Heat-bath dynamics of the paths of a 4-state Markov chain

A doubly infinite sequence of the letters a, b, c, d is a stationary Markov chain, whose transition matrix is [[1,3,1,0], [1,0,2,2], [1,2,0,2], [1,3,1,0]]/5. At rate 1 each site is redrawn given all the others. Bound the generator's gap Δ in equilibrium.

All bounds are rounded outwards (lower ones down, upper ones up). The percentage width comes from the printed bounds, as does the percentage after “at least”, which is rounded down.

Minus the generator is H = Σhᵢ, with projectors hᵢ = 1 − (conditional average over site i). In each context, with a dot for that site, the odds of a:b:c:d are
1:3:1:0 in a·a d·a
3:0:2:0 in a·b d·b
1:6:0:0 in a·c d·c
0:3:1:0 in a·d d·d
1:0:2:2 in b·a
3:0:4:6 in b·b
1:0:0:2 in b·c c·b
1:2:0:2 in c·a
1:4:0:2 in c·c
Elsewhere its value is forced.
The moves connect all fillings of 2 or more sites, so only constants are invariant.

Path coupling gives Δ ≥ κ if a one-site difference between two copies always heals faster, by κ, than it spreads. The same update rule extends to forbidden configurations, so the copies may pass through those. The difference heals at rate 1, and spreads at the total variation by which it shifts a neighbour's law. When the site beyond is a, b, c, d, that is:
difference | left | right | worst total
a/b | 3/5, 6/65, 2/5, 3/5 | 3/5, 6/13, 6/7, 3/4 | 51/35
a/c | 9/35, 2/5, 6/35, 9/35 | 2/5, 2/3, 2/7, 1/4 | 16/15
a/d | 1/5, 3/5, 3/5, 1/5 | 0, 0, 0, 0 | 3/5
b/c | 6/7, 4/13, 4/7, 6/7 | 2/5, 4/13, 4/7, 1 | 13/7
b/d | 3/4, 9/13, 1, 3/4 | 3/5, 6/13, 6/7, 3/4 | 13/7
c/d | 1/4, 1, 3/7, 1/4 | 2/5, 2/3, 2/7, 1/4 | 5/3
So κ = 1 − 13/7 = −6/7, which fails.

H² is H plus anticommutators, and only nearby ones can be negative. They obey {hᵢ,hⱼ} ≥ −c(hᵢ + hⱼ), with c the largest canonical correlation below 1 between the two sites, given the rest. The leading cases, one for each nonzero value:
context | joint weights | c²
a··a | [[1,3,1,0], [3,0,6,6], [1,2,0,2], [0,0,0,0]] | 875x² − 430x + 24 = 0, x = 0.427
a··b | [[3,0,2,0], [9,0,12,18], [3,0,0,6], [0,0,0,0]] | 6825x² − 1084x + 36 = 0, x = 0.112
a··c | [[1,6,0,0], [3,0,0,6], [1,4,0,2], [0,0,0,0]] | 1225x² − 700x + 4 = 0, x = (10 + 4√6)/35
a··d | [[0,3,1,0], [0,0,6,0], [0,2,0,0], [0,0,0,0]] | 26/35
b··a | [[1,3,1,0], [0,0,0,0], [2,4,0,4], [2,6,2,0]] | 22/65
b··b | [[3,0,2,0], [0,0,0,0], [6,0,0,12], [6,0,4,0]] | 14/25
b··c | [[1,6,0,0], [0,0,0,0], [2,8,0,4], [2,12,0,0]] | 18/91
c··a | [[1,3,1,0], [2,0,4,4], [0,0,0,0], [2,6,2,0]] | 18/35
c··b | [[3,0,2,0], [6,0,8,12], [0,0,0,0], [6,0,4,0]] | 0.261
c··d | [[0,3,1,0], [0,0,4,0], [0,0,0,0], [0,6,2,0]] | 3/7
So c ≤ 0.862: H² ≥ (1 − 2c)H has coefficient −0.724 and fails.

The transfer matrix on a, b, c, d is [[1,3,1,0], [1,0,2,2], [1,2,0,2], [1,3,1,0]]/5. From (5x + 2)²x(x − 1) = 0 its top eigenvalue is 1, with left vector (49, 85, 55, 56) and right (1, 1, 1, 1). So P(aa) = 1/25, P(ab) = 3/25, P(ac) = 1/25, P(ba) = 17/245, P(bc) = 34/245, P(bd) = 34/245, P(ca) = 11/245, P(cb) = 22/245, P(cd) = 22/245, P(da) = 8/175, P(db) = 24/175, P(dc) = 8/175.

Upper bounds. A test function Σₓe^(ikx)uₓ gives Δ ≤ f/S, its Dirichlet form over its variance, per site. Below, [w] is 1 where the string w occurs and 0 elsewhere. For u = [b] at k = π, f sums probability × rate × |change|² over one direction of each move that contributes: (b→a)a 17/245 × 1/5 × 1; (b→a)c 34/245 × 1/7 × 1; a(c→b)a 1/125 × 3/5 × 1; a(c→b)d 2/125 × 3/4 × 1; c(d→b)a 22/1225 × 2/5 × 1; c(d→b)c 22/1225 × 4/7 × 1; d(c→b)a 8/875 × 3/5 × 1; d(c→b)d 16/875 × 3/4 × 1. S is the Fourier sum of the covariances at all distances, and both come from unrounded values. The best few distinct bounds from each length of string, with k the best multiple of π/2 or π/3 for each u:
u | mean | covariance at distance 0, 1, … | k | S | f | Δ ≤
[b] | 17/49 | 544/2401, −289/2401, 0.0600 | π | 34/49 | 0.0871 | 0.126
[a] − [b] | −36/245 | 0.525, −0.171, 0.0894 | π | 1.21 | 0.289 | 0.239
[b] − [c] | 6/49 | 1336/2401, −0.244, 0.106 | π | 208/147 | 0.274 | 0.194
[b] − [d] | 29/245 | 0.561, −0.290, 0.138 | π | 2602/1575 | 0.234 | 0.142
[bd] | 34/245 | 0.120, −0.0193, 0.0140 | π | 0.219 | 0.0965 | 0.441
[db] | 24/175 | 0.118, −576/30625, 432/30625 | π | 888/4375 | 0.0953 | 0.470
Optimizing u on 2, 3, 4, 5 sites (8, 24, 72, 216 parameters, 0.2 s) gives Δ ≤ 0.116, 0.0974, 0.0962, 0.0960 at k = π.

Lower bounds. Let εₘ be the least nonzero level of m consecutive terms with the worst fixed boundary. Terms more than 1 apart commute, so their products are ≥ 0, and ‖h‖ ≤ 1. Squaring the block and adding its translates, as Knabe did, then gives Δ ≥ (mεₘ − 1)/(m − 1), which no length below makes positive. A semidefinite program also finds a γ for which H² − γH splits into positive m-term pieces and positive distant products, so Δ ≥ γ.
m | largest matrix | εₘ ≥ | that boundary | unknowns in the program | γ | seconds
2 | 9 | 0.1381 | a…d | 26 | fails (≈ −0.37) | 0.04
3 | 27 | 0.0985 | c…d | 332 | 0.0272 | 0.2
4 | 81 | 0.1227 | b…d | 3302 | 0.0914 | 8
5 | 243 | 0.1096 | c…d | – | not run | 0.2

So 0.0914 ≤ Δ ≤ 0.0960, a width of 4.8% of the upper bound. The level ε₅ exceeds Δ by at least 14%.